Pair binding on a seven-site cluster with 16 bonds in the repulsive Hubbard model, over a range of U

The seven sites have one orbital each, and the 16 bonds are 1–2–…–7, 1–3, 1–4, 1–5, 1–6, 1–7, 3–6, 3–7, 4–6, 4–7 and 5–7. The Hamiltonian is H = −t Σ hᵢⱼ + U Σ nᵢ↑nᵢ↓, where hᵢⱼ = Σσ (c†ᵢσ cⱼσ + h.c.) hops along a bond. Here t = 1, so energies are in units of t.

E(N) is the lowest energy of this finite model with N electrons, and Δ = E(6) + E(4) − 2E(5) is negative when a pair binds. What is its sign throughout 8 ≤ U ≤ 24?

Lower bounds are rounded down, and intervals where Δ's sign is proved are rounded inwards. Percentages come from the printed intervals.

The one-electron levels are −4.839, −0.864, 0.344, 1 (twice), 1.476 and 1.882, so five free electrons leave an open shell, with one in the orbital at 0.344. Values on a grid prove nothing in between, but each E is a minimum of functions linear in U, and so is concave. It therefore lies above the chord through any two lower bounds, between their points, and below the straight line ⟨H(U)⟩ of any one trial state, whose slope is that state's number of doubly occupied sites. The lower bounds below come from verified Cholesky factorizations (the numbers of multiplets are 441 for N = 4, 735 for N = 5 and 1225 for N = 6; 2.7 s in all), and the lines from the lowest state at each point, rounded upwards.

U | E(4) ≥ | line above E(4) | E(5) ≥ | line above E(5) | E(6) ≥ | line above E(6)
8 | −8.8792 | −10.0064 + 0.141U | −7.1139 | −8.7184 + 0.2006U | −5.4066 | −7.2726 + 0.2333U
10 | −8.6325 | −9.7121 + 0.108U | −6.7815 | −8.1377 + 0.1357U | −5.0050 | −6.7312 + 0.1727U
12 | −8.4406 | −9.4637 + 0.0853U | −6.5423 | −7.8068 + 0.1054U | −4.7028 | −6.2886 + 0.1322U
14 | −8.2872 | −9.2526 + 0.069U | −6.3541 | −7.5299 + 0.084U | −4.4682 | −5.9241 + 0.104U
16 | −8.1619 | −9.072 + 0.0569U | −6.2025 | −7.2965 + 0.0684U | −4.2816 | −5.6212 + 0.0838U
18 | −8.0578 | −8.9161 + 0.0477U | −6.0780 | −7.0979 + 0.0567U | −4.1298 | −5.3666 + 0.0688U
20 | −7.9698 | −8.7804 + 0.0406U | −5.9740 | −6.9274 + 0.0477U | −4.0043 | −5.1507 + 0.0574U
24 | −7.8296 | −8.5566 + 0.0303U | −5.8106 | −6.6507 + 0.0351U | −3.8091 | −4.8056 + 0.0416U

The lines above the mean of E(4) and E(6) from U = 18 and 20 meet at U ≈ 19.005, at a height of −6.0343. The rival chord, under E(5), is at −6.0257 there and clears both ends too, so Δ < 0 on that whole interval. Between U = 24 and 20, the chord under E(5) minus the line −6.6811 + 0.03595U above the mean of E(4) and E(6) goes from 0.0077 to −0.0119, which gives Δ < 0 from 24 down to 22.43. The points were chosen one at a time, each near the middle of a long stretch that was still open. Using every interval's chords and the lines from its two ends, they decide this much:

point added | proved | share of the range left open
8 and 24 | Δ < 0 on (8, 8.26) and (23.84, 24) | 97%
16 | Δ < 0 on (8, 8.38), (15.58, 16.86) and (23.41, 24) | 86%
12 | Δ < 0 on (8, 8.64), (11.16, 13.21), (14.74, 16.86) and (23.41, 24) | 66%
20 | Δ < 0 on (8, 8.64), (11.16, 13.21), (14.74, 17.39), (18.58, 21.41) and (22.43, 24) | 39%
10 | Δ < 0 on (8, 13.21), (14.74, 17.39), (18.58, 21.41) and (22.43, 24) | 23%
14 | Δ < 0 on (8, 17.39), (18.58, 21.41) and (22.43, 24) | 14%
18 | Δ < 0 on (8, 21.41) and (22.43, 24) | 6.4%

Repulsion alone thus binds a pair here: at U = 10, two copies of the cluster gain at least 0.0733 (in units of t) by holding 4 and 6 electrons instead of 5 each.